Diffusion coefficient of a generalized exclusion process with up to 2 particles a site

Each site of an infinite chain holds 0 to 2 particles. Strings of adjacent sites change at these rates:
10 ⇌ 01: 1 both ways
11 ⇌ 02: 1 both ways
20 ⇌ 11: 1 both ways
21 ⇌ 12: 1 both ways
In equilibrium the sites are independent, and 0, 1, 2 have probabilities 9/13, 3/13, 1/13. Particles are conserved, so there is no gap: if nothing else is conserved, hydrodynamics predicts that a wave of small wave number k relaxes at the rate Dk². Bound the Green–Kubo coefficient D.

Bounds are rounded outwards (lower ones down, upper ones up). Percentages come from the printed bounds, and the one after “at least” is rounded down.

The density is 5/13, and the particle number's variance per site is χ = 66/169. By the Varadhan–Spohn formula, Dχ is the infimum of ΣPc(d + δG)². The sum is over the forward moves, of probability P, rate c and particle displacement d, and δG is the change in any weighted count G of local patterns. G = 0 gives Dχ ≤ (27/169) + (9/169) + (9/169) + (3/169) = 48/169, so D ≤ 8/11.

Upper bounds. Let N count a pattern, with * for any site. Scaling one count optimally removes b²/A, where b = ΣPc·d·δG and A = ΣPc·δG². For G = N(12) − N(21), the flux Pc, in units of 1/28561, splits by (d, δG) as (1, −1): 864, (1, 0): 5952, (1, 1): 1026, (1, 2): 270. The distinct gains from a pattern of up to 3 sites that contains no 0, alone or less its mirror image:
G | b | A | D ≤
N(12) | 27/2197 | 0.04380 | 0.7185
N(112) | 81/28561 | 0.01857 | 0.7262
N(122) | 27/28561 | 0.004041 | 0.7268
N(12) − N(21) | 54/2197 | 0.1040 | 0.7124
N(112) − N(211) | 162/28561 | 0.03521 | 0.7250
N(122) − N(221) | 54/28561 | 0.007015 | 0.7260
Together, N(12) − N(21) and N(1*2) − N(2*1) have A = [[2970,−540], [−540,3456]]/28561 and b = (54/2197, 0). The weights −A⁻¹b = (−208/855, −13/342) remove b·A⁻¹b, and give D ≤ 0.7120.

Lower bounds. Take other reversible rates a, of either sign, on the same moves, such that forward minus backward rates in a window equal h(window less its last site) − h(window less its first). Then ΣPa·δG = 0 for every G, and Cauchy–Schwarz gives Dχ ≥ (ΣPad)²/Σ(Pa²/c).
With each rule padded to 2 sites, take a = 4 for 10→01, 5 for 11→02, 5 for 20→11, 1 for 21→12. Then h = 4[1] + 5[2], where brackets test a pattern. So Dχ ≥ (201/169)²/(885/169), and D ≥ 0.6916.
With each rule padded to 4 sites, take a = 6 for 0100→0010, 6 for 0101→0011, 5 for 0102→0012, 6 for 1100→1010, 6 for 1101→1011, 5 for 1102→1012, 5 for 2100→2010, 5 for 2101→2011, 4 for 2102→2012, 6 for 0110→0020, 8 for 0111→0021, 8 for 0112→0022, 5 for 1110→1020, 7 for 1111→1021, 7 for 1112→1022, 5 for 2110→2020, 7 for 2111→2021, 7 for 2112→2022, 6 for 0200→0110, 5 for 0201→0111, 5 for 0202→0112, 8 for 1200→1110, 7 for 1201→1111, 7 for 1202→1112, 8 for 2200→2110, 7 for 2201→2111, 7 for 2202→2112, 3 for 0210→0120, 5 for 0211→0121, 3 for 0212→0122, 5 for 1210→1120, 7 for 1211→1121, 5 for 1212→1122, 3 for 2210→2120, 5 for 2211→2121, 3 for 2212→2122. Then h = 6[*1*] − [*12] + 6[*2*] + 2[*21] + 2[*22] + [1*2] − 3[111] − 3[112] + 2[12*] − 3[122] + [2*1] + [2*2] − [21*] − 3[211] + 2[22*] − 3[221] − 3[222]. So Dχ ≥ (3681/2197)²/(289395/28561), and D ≥ 0.7094.

Optimizing over all patterns, or all such rates, within a window:
sites | independent choices of a | D ≥ | D ≤ | seconds
2 | 2 | 0.6916 | 0.71240 | <0.01
3 | 2 | 0.6916 | 0.71169 | 0.01
4 | 8 | 0.7101 | 0.71160 | 0.09
5 | 16 | 0.7104 | 0.71159 | 0.9
6 | 54 | 0.71141 | – | 0.6

So 0.71141 ≤ D ≤ 0.71159, a width of 0.025% of the upper bound. The uncorrelated estimate G = 0 is too high by at least 2.2%. With the same rates at other densities (a on 5 sites, G on 4):
density | bound from G = 0 | D ≥ | D ≤
29/757 | 0.9356 | 0.9349 | 0.9350
11/91 | 0.8475 | 0.8433 | 0.8436
1 | 0.6667 | 0.6370 | 0.6399
21/13 | 0.7273 | 0.7104 | 0.7116